12 repelling beads joined by 11 springs into a tree

Classical beads a to l move in three dimensions. Each of the springs ab, bc, cd, cf, ch, ci, cj, ck, cl, de, fg has the energy r²/2, and each of the 66 pairs of beads adds 1/r, r being their distance. Springs can cross. Enclose the lowest energy E₀.

Bounds are rounded outwards (lower ones down, upper ones up), the best c down, and energies in other dimensions up. Unless stated otherwise, gaps come from the printed bounds.

For any w > 0, 1/r ≥ m(w) − wr²/2 with m = (3/2)w^(1/3), and equality at w = 1/r³. Giving each pair a weight w leaves Σ m(w) plus a quadratic form in the positions, with the matrix Ω = L − L(w), where L is the springs' graph Laplacian and L(w) that of the weights. So Ω ⪰ 0 proves E₀ ≥ Σ m(w).

Equal weights. The degrees are 1, 2, 8, 2, 1, 2, 1, 1, 1, 1, 1, 1, and det(λ − L) = λ(λ − 1)⁴(λ² − 3λ + 1)²(λ³ − 12λ² + 28λ − 12). Its lowest nonzero root, 0.382, must cover the eigenvalue 12w of L(w), so w = 0.03183 (rounded down) and E₀ ≥ 31.37.

Paths. There are 11, 31, 21, 3 pairs at graph distances D = 1, 2, 3, 4. Try w = c/D³. By Cauchy–Schwarz a pair's r² is at most D times the sum of r² along a shortest path, so it loads each spring there by c/D², shared equally among such paths. The loads, divided by c, are
bc cd cf: 1 + 8/4 + 9/9 + 2/16 = 4.125
ch ci cj ck cl: 1 + 7/4 + 3/9 = 3.0833
ab de fg: 1 + 1/4 + 7/9 + 2/16 = 2.1528
Loads up to 1 keep Ω ⪰ 0, so c ≈ 0.2424. The unrounded c gives m ≈ 0.9353, 0.4676, 0.3118, 0.2338 and E₀ ≥ 32.03. Testing Ω directly allows c = 0.3641, for 36.68.

Free weights. E is convex in the Gram matrix of the beads, so its minimum in 11 dimensions is easy to find, and its unrounded distances give the best w, here rounded down.
pairs | D | r | w | m | r in 3D
ab de fg | 1 | 1.261 | 0.498 | 1.1890 | 1.27
bc cd cf | 1 | 1.839 | 0.16 | 0.8143 | 1.89–1.91
ch ci cj ck cl | 1 | 1.493 | 0.3 | 1.0041 | 1.44–1.53
ac ce cg | 2 | 3.099 | 0.0335 | 0.4835 | 3.16–3.18
bd bf df | 2 | 2.948 | 0.039 | 0.5087 | 2.94–3.61
bh bi bj bk bl dh di dj dk dl fh fi fj fk fl | 2 | 2.502 | 0.0638 | 0.5994 | 1.96–3.24
hi hj hk hl ij ik il jk jl kl | 2 | 2.242 | 0.0887 | 0.6690 | 1.74–2.86
ad af be bg dg ef | 3 | 4.036 | 0.0152 | 0.3716 | 4.01–4.82
ah ai aj ak al eh ei ej ek el gh gi gj gk gl | 3 | 3.593 | 0.0215 | 0.4171 | 3.02–4.49
ae ag eg | 4 | 4.987 | 0.00806 | 0.3007 | 4.93–6.00
Ω has the diagonal 0.314, 0.915, 5.92, 0.915, 0.314, 0.915, 0.314, 0.089, 0.089, 0.089, 0.089, 0.089, and exact elimination finds only the positive pivots 0.314, 0.113, 0.454, 0.522, 0.001, 0.158, 0.0008, 0.0005, 0.0005, 0.0004, 0.0003. So E₀ ≥ 39.07. Weights of 14 digits (0.01 s) give 39.09, and with the best of 150 descents in 3D,
39.09 ≤ E₀ ≤ 39.98.

Relative to the upper bound, the gap is 22% with equal weights, 20% with paths, 8.3% with the best c and 2.2% with free weights. The relaxed optimum spans 7 dimensions (numerically), with Σx² = 16.8, 16.8, 5.65, 2.51, 2.51, 2.51, 2.51 along its principal axes. The trial has Σx² = 26.1, 18.3, 7.16. Of the gap, from unrounded values, 0.1% is the quadratic form Ω, and the tangents lose 99.9%, led by the rows of bh (42.9%), hi (30.8%) and ah (18.8%). The best energies found in 1D (52.07) and in 2D (41.66) obey the same bound.